Cluster expansion of a lattice gas on the square-octagon lattice: how to share the energy among clusters

The infinite square-octagon lattice consists of the integer points (x, y) with exactly one coordinate divisible by 3, with metric R² = x² + y². Each site has an occupation n = 0 or 1, and H = Σ V nᵢnⱼ + Σ W nᵢnⱼnₖ + Σ Y nᵢnⱼnₖnₗ − Σ μ nᵢ, counting each pair once, with couplings labelled by symmetry class. W acts on every image of the triangle (1,0), (2,0), (0,1) (2 per site). Y acts on every image of the square (0,−1), (−1,0), (1,0), (0,1) (1/4 per site).

class | R² | example | pairs per site
1 | 1 | (1,0) to (2,0) | 1/2
2 | 2 | (1,0) to (0,1) | 1
3 | 4 | (−1,0) to (1,0) | 1/2

Bound the ground-state energy per site, E₀, for (V₁, V₂, V₃, W, Y, μ) = (3, −2, 1, 1, 1, 1), (3, 3, 1, −1, 1, 3) and (5, 1, −3, 1, −1, 9).

With spatial averages θ = ⟨n⟩, P = ⟨nᵢnⱼ⟩, T = ⟨nᵢnⱼnₖ⟩ and U = ⟨nᵢnⱼnₖnₗ⟩, the energy per site is E = (1/2)V₁P₁ + V₂P₂ + (1/2)V₃P₃ + 2WT + (1/4)YU − μθ. If a cluster's energy ε averages to E over its symmetry images, then E₀ ≥ min ε. Equal shares divide each coefficient by the number of such terms in the cluster. Optimized shares, from a linear program, move weight between terms that are congruent under the lattice's symmetries. Consistent marginals also allow differences of congruent products that are not in H, which average to zero too. Every bound is checked exactly on all states. The clusters need not be nested, and a site's letter also stands for its value.

sites | cluster | terms in θ, P₁, P₂, P₃, T, U | states up to symmetry
6 | a (0,−1), b (−2,0), c (−1,0), d (1,0), e (2,0), f (0,1) | 6, 2, 4, 2, 4, 1 | 30
8 | a (0,−2), b (0,−1), c (−2,0), d (−1,0), e (1,0), f (2,0), g (0,1), k (0,2) | 8, 4, 4, 2, 8, 1 | 55
10 | a (0,−1), b (3,−1), c (−2,0), d (−1,0), e (1,0), f (2,0), g (4,0), k (5,0), l (0,1), m (3,1) | 10, 3, 8, 4, 8, 2 | 336
12 | a (0,−2), b (3,−2), c (0,−1), d (3,−1), e (−1,0), f (1,0), g (2,0), k (4,0), l (0,1), m (3,1), o (0,2), p (3,2) | 12, 5, 8, 4, 12, 2 | 1120

The 6-site cluster can be checked by hand. The table below lists its states up to symmetry, with their sums of the terms in θ, P₁, P₂, P₃, T, U, and their energies.
For (3, −2, 1, 1, 1, 1), equal shares for (θ, P₁, P₂, P₃, T, U) are (−1/6, 3/4, −1/2, 1/4, 1/2, 1/4), which gives ε₁ ≥ −23/12. Adding (19/48)(a + f) − (19/48)(b + e), which averages to 0, gives ε₁′ ≥ −9/8.
For (3, 3, 1, −1, 1, 3), equal shares are (−1/2, 3/4, 3/4, 1/4, −1/2, 1/4), which gives ε₂ ≥ −7/4. Adding (1/4)(a + f) − (1/4)(c + d), which averages to 0, gives ε₂′ ≥ −5/4.
For (5, 1, −3, 1, −1, 9), equal shares are (−3/2, 5/4, 1/4, −3/4, 1/2, −1/4), which gives ε₃ ≥ −27/4. Adding (5/6)(a + f) − (5/12)(b + e) − (5/12)(c + d), which averages to 0, gives ε₃′ ≥ −71/12.

abcdef | sums of its terms | 12ε₁ | 48ε₁′ | 4ε₂ | 4ε₂′ | 4ε₃ | 12ε₃′
000000 | 0, 0, 0, 0, 0, 0 | 0 | 0 | 0 | 0 | 0 | 0
000001 | 1, 0, 0, 0, 0, 0 | −2 | 11 | −2 | −1 | −6 | −8
000010 | 1, 0, 0, 0, 0, 0 | −2 | −27 | −2 | −2 | −6 | −23
000011 | 2, 0, 0, 0, 0, 0 | −4 | −16 | −4 | −3 | −12 | −31
000100 | 1, 0, 0, 0, 0, 0 | −2 | −8 | −2 | −3 | −6 | −23
000101 | 2, 0, 1, 0, 0, 0 | −10 | −21 | −1 | −1 | −11 | −28
000110 | 2, 1, 0, 0, 0, 0 | 5 | 1 | −1 | −2 | −7 | −31
000111 | 3, 1, 1, 0, 1, 0 | 3 | 12 | −2 | −2 | −10 | −30
001010 | 2, 0, 0, 0, 0, 0 | −4 | −35 | −4 | −5 | −12 | −46
001011 | 3, 0, 1, 0, 0, 0 | −12 | −48 | −3 | −3 | −17 | −51
001100 | 2, 0, 0, 1, 0, 0 | −1 | −4 | −3 | −5 | −15 | −55
001101 | 3, 0, 2, 1, 0, 0 | −15 | −41 | 1 | 0 | −19 | −57
001110 | 3, 1, 0, 1, 0, 0 | 6 | 5 | −2 | −4 | −16 | −63
001111 | 4, 1, 2, 1, 1, 0 | −2 | −8 | 0 | −1 | −18 | −59
010010 | 2, 0, 0, 0, 0, 0 | −4 | −54 | −4 | −4 | −12 | −46
010011 | 3, 0, 0, 0, 0, 0 | −6 | −43 | −6 | −5 | −18 | −54
010110 | 3, 1, 0, 0, 0, 0 | 3 | −26 | −3 | −4 | −13 | −54
010111 | 4, 1, 1, 0, 1, 0 | 1 | −15 | −4 | −4 | −16 | −53
011110 | 4, 2, 0, 1, 0, 0 | 13 | 14 | −1 | −3 | −17 | −71
011111 | 5, 2, 2, 1, 2, 0 | 11 | 25 | −1 | −2 | −17 | −61
100001 | 2, 0, 0, 1, 0, 0 | −1 | 34 | −3 | −1 | −15 | −25
100011 | 3, 0, 0, 1, 0, 0 | −3 | 7 | −5 | −3 | −21 | −48
100101 | 3, 0, 2, 1, 0, 0 | −15 | −22 | 1 | 2 | −19 | −42
100111 | 4, 1, 2, 1, 2, 0 | 4 | 35 | −2 | −1 | −16 | −38
101011 | 4, 0, 2, 1, 0, 0 | −17 | −49 | −1 | 0 | −25 | −65
101101 | 4, 0, 4, 2, 0, 1 | −23 | −54 | 7 | 7 | −27 | −71
101111 | 5, 1, 4, 2, 2, 1 | −4 | 3 | 4 | 4 | −24 | −67
110011 | 4, 0, 0, 1, 0, 0 | −5 | −20 | −7 | −5 | −27 | −71
110111 | 5, 1, 2, 1, 2, 0 | 2 | 8 | −4 | −3 | −22 | −61
111111 | 6, 2, 4, 2, 4, 1 | 15 | 60 | 1 | 1 | −21 | −63

For (3, −2, 1, 1, 1, 1), take particles only where x + y ≡ 0 mod 2 (8-site cell). Its moments (θ, P₁, P₂, P₃, T, U) are (1/2, 0, 1/2, 1/2, 0, 1/2), so E₀ ≤ −9/8. The table gives a lowest state of each cluster under equal shares, and its lower bounds. Gaps, in brackets, are relative to the ordering energy (a uniformly random configuration’s energy minus this one’s), −15/64 + 9/8 = 57/64. Consistent marginals gain nothing over optimized shares on these clusters.

sites | lowest state | equal | optimized
6 | 101101 | −23/12 (89%) | −9/8
8 | 01011010 | −7/4 (70%) | −9/8
10 | 1101011011 | −17/10 (65%) | −9/8
12 | 001110111100 | −19/12 (51%) | −9/8

So E₀ = −9/8. On 6 sites equal shares pick 101101, which, averaged over the cluster's symmetries, gives ⟨b⟩ = 0 but ⟨a⟩ = 1, although these are congruent.

For (3, 3, 1, −1, 1, 3), take particles only where 3x + y ≡ 0, 1, 5 mod 6 (8-site cell). Its moments are (1/2, 0, 0, 1/2, 0, 0), so E₀ ≤ −5/4. Gaps, in brackets, are relative to the ordering energy, −31/64 + 5/4 = 49/64. Consistent marginals gain nothing over optimized shares on these clusters.

sites | lowest state | equal | optimized
6 | 110011 | −7/4 (65%) | −5/4
8 | 01100101 | −3/2 (33%) | −5/4
10 | 1110000111 | −31/20 (39%) | −5/4
12 | 110010110011 | −13/8 (49%) | −5/4

So E₀ = −5/4. On 6 sites equal shares pick 110011, which gives ⟨c⟩ = 0 but ⟨a⟩ = 1.

For (5, 1, −3, 1, −1, 9), take vacancies only where 3x + y ≡ 1, 5 mod 6 (8-site cell). Its moments are (3/4, 1/2, 1/2, 3/4, 1/4, 1/2), so E₀ ≤ −23/4. Gaps, in brackets, are relative to the ordering energy, −241/64 + 23/4 = 127/64. An entry “same” repeats the bound to its left.

sites | lowest state | equal | optimized | marginals
6 | 101101 | −27/4 (50%) | −71/12 (8.4%) | same
8 | 10111101 | −25/4 (25%) | −71/12 (8.4%) | same
10 | 1101100111 | −141/20 (66%) | −71/12 (8.4%) | same
12 | 110011110011 | −25/4 (25%) | −71/12 (8.4%) | −23/4

So E₀ = −23/4. On 12 sites optimized shares still allow 011111001101 (2/3) and 110011110011 (1/3), which give ⟨acd⟩ = 1/3 but ⟨abc⟩ = 0.

The linear programs for the two largest clusters took 0.1 s on 10 sites and 0.4 s on 12 sites.